The hyperfine ground state of a metal ion with 16 nuclei

A spin 1/2, S₁, has H = Σ A S₁·I (model values, MHz) with 1 × ¹⁴N (I = 1, A = 5), 6 × ³¹P (I = 1/2, A = 2), 4 × ¹H (I = 1/2, A = −3), 4 × ¹⁴N (I = 1, A = −4) and 1 × ⁵⁹Co (I = 7/2, A = −8). Bound the lowest energy E₀.

Bounds are rounded outwards (lower ones down, upper ones up), term by term in the sums for δ. Errors come from the printed bounds.

E₀ is at least the sum of the minima of H's parts, and for spins a ≤ b a dot product lies between −a(b+1) and ab. Nucleus by nucleus, E₀ ≥ −5×(1/2)×(1 + 1) − 6×2×(1/2)×(1/2 + 1) − 4×3×(1/2)×(1/2) − 4×4×(1/2)×1 − 8×(1/2)×(7/2) = −39.

Call the groups' total spins S₂ to S₆. A star of bonds has no sign problem, so by Perron–Frobenius the ground state has each at its largest size, K = 1 for S₂, 6×1/2 = 3 for S₃, 4×1/2 = 2 for S₄, 4×1 = 4 for S₅ and 7/2 for S₆. Lieb–Mattis gives its total spin, S = |1 + 3 − 2 − 4 − 7/2 − 1/2| = 6. The collinear state gives E₀ ≤ −(1/2)×(5×1 + 2×3 + 3×2 + 4×4 + 8×7/2) = −30.5, and group by group E₀ ≥ −5×(1/2)×(1 + 1) − 2×(1/2)×(3 + 1) − 3×(1/2)×2 − 4×(1/2)×4 − 8×(1/2)×(7/2) = −34.

Slice the couplings into nested layers, each with one coupling to a sum of spins S(…):
  3 S₁·S₂ ≥ −3×(1/2)×(1 + 1) = −3
  2 S₁·S(2,3) ≥ −2×(1/2)×(4 + 1) = −5
  −3 S₁·S₄ ≥ −3×(1/2)×2 = −3
  −4 S₁·S₅ ≥ −4×(1/2)×4 = −8
  −8 S₁·S₆ ≥ −8×(1/2)×(7/2) = −14
So E₀ ≥ −33.

The negative couplings give at least −25, and the positive ones can be treated better. For spin 1/2 and A > 0 the ground state has every group up and the central spin down, mixed with single flip-flops. Its energy is −ΣAK/2 − δ, where the secular equation reads δ = Σ A²K/(2ΣAK + 2δ − A). Here 2ΣAK = 22 and A²K = 5²×1 = 25, 2²×3 = 12. The right side falls with δ, so upper and lower bounds alternate, starting from half the largest A:
  δ ≤ 2.5 gives δ ≥ 25/22 + 12/25 ≥ 1.136 + 0.48 = 1.616
  δ ≥ 1.616 gives δ ≤ 25/20.232 + 12/23.232 ≤ 1.236 + 0.517 = 1.753
  δ ≤ 1.753 gives δ ≥ 25/20.506 + 12/23.506 ≥ 1.2191 + 0.5105 = 1.7296
  δ ≥ 1.7296 gives δ ≤ 25/20.4592 + 12/23.4592 ≤ 1.222 + 0.5116 = 1.7336
So E₀ ≥ −25 − (22/4 + 1.7336) = −32.2336.

From above, couple spins of sizes a and b to c (a ⊗ b → c), step by step. In a coupled state Sᵢ acts as gᵢS(X) (projection theorem), with g = 1 at first. Joining X to Y adds the energy G times the product S(X)·S(Y), where G = Σ A gᵢgⱼ over the bonds between them:
  Align S(1,4,5,6) to 10: g = 1/20 for spin 1/2, 1/5 for spin 2, 7/20 for spin 7/2 and 2/5 for spin 4, inner bonds −3×1 − 4×2 − 8×1.75 = −25.
  Align S(2,3) to 4: g = 1/4 for spin 1 and 3/4 for spin 3.
  S(1,4,5,6) with S(2,3), 10 ⊗ 4 → 6: product (42 − 110 − 20)/2 = −44, G = 5×(1/20)×(1/4) + 2×(1/20)×(3/4) = 0.1375, energy −6.05.
So E₀ ≤ −25 − 6.05 = −31.05, with S = 6.

Diagonalizing 573 states certifies −31.2767 ≤ E₀ ≤ −31.2766 MHz. Measured from the upper end, and relative to the 0.7766 that it gains below the collinear state, the errors are 995% for nuclei, 351% for groups, 222% for layers, 123% for δ and 29% for the coupled state. At total Sᶻ = 6, ⟨Sᶻ⟩ ≈ 0.451 for S₁, −0.850 for S₂, −2.566 for S₃, 1.913 for S₄, 3.794 for S₅ and 3.260 for S₆, which add up to it apart from rounding.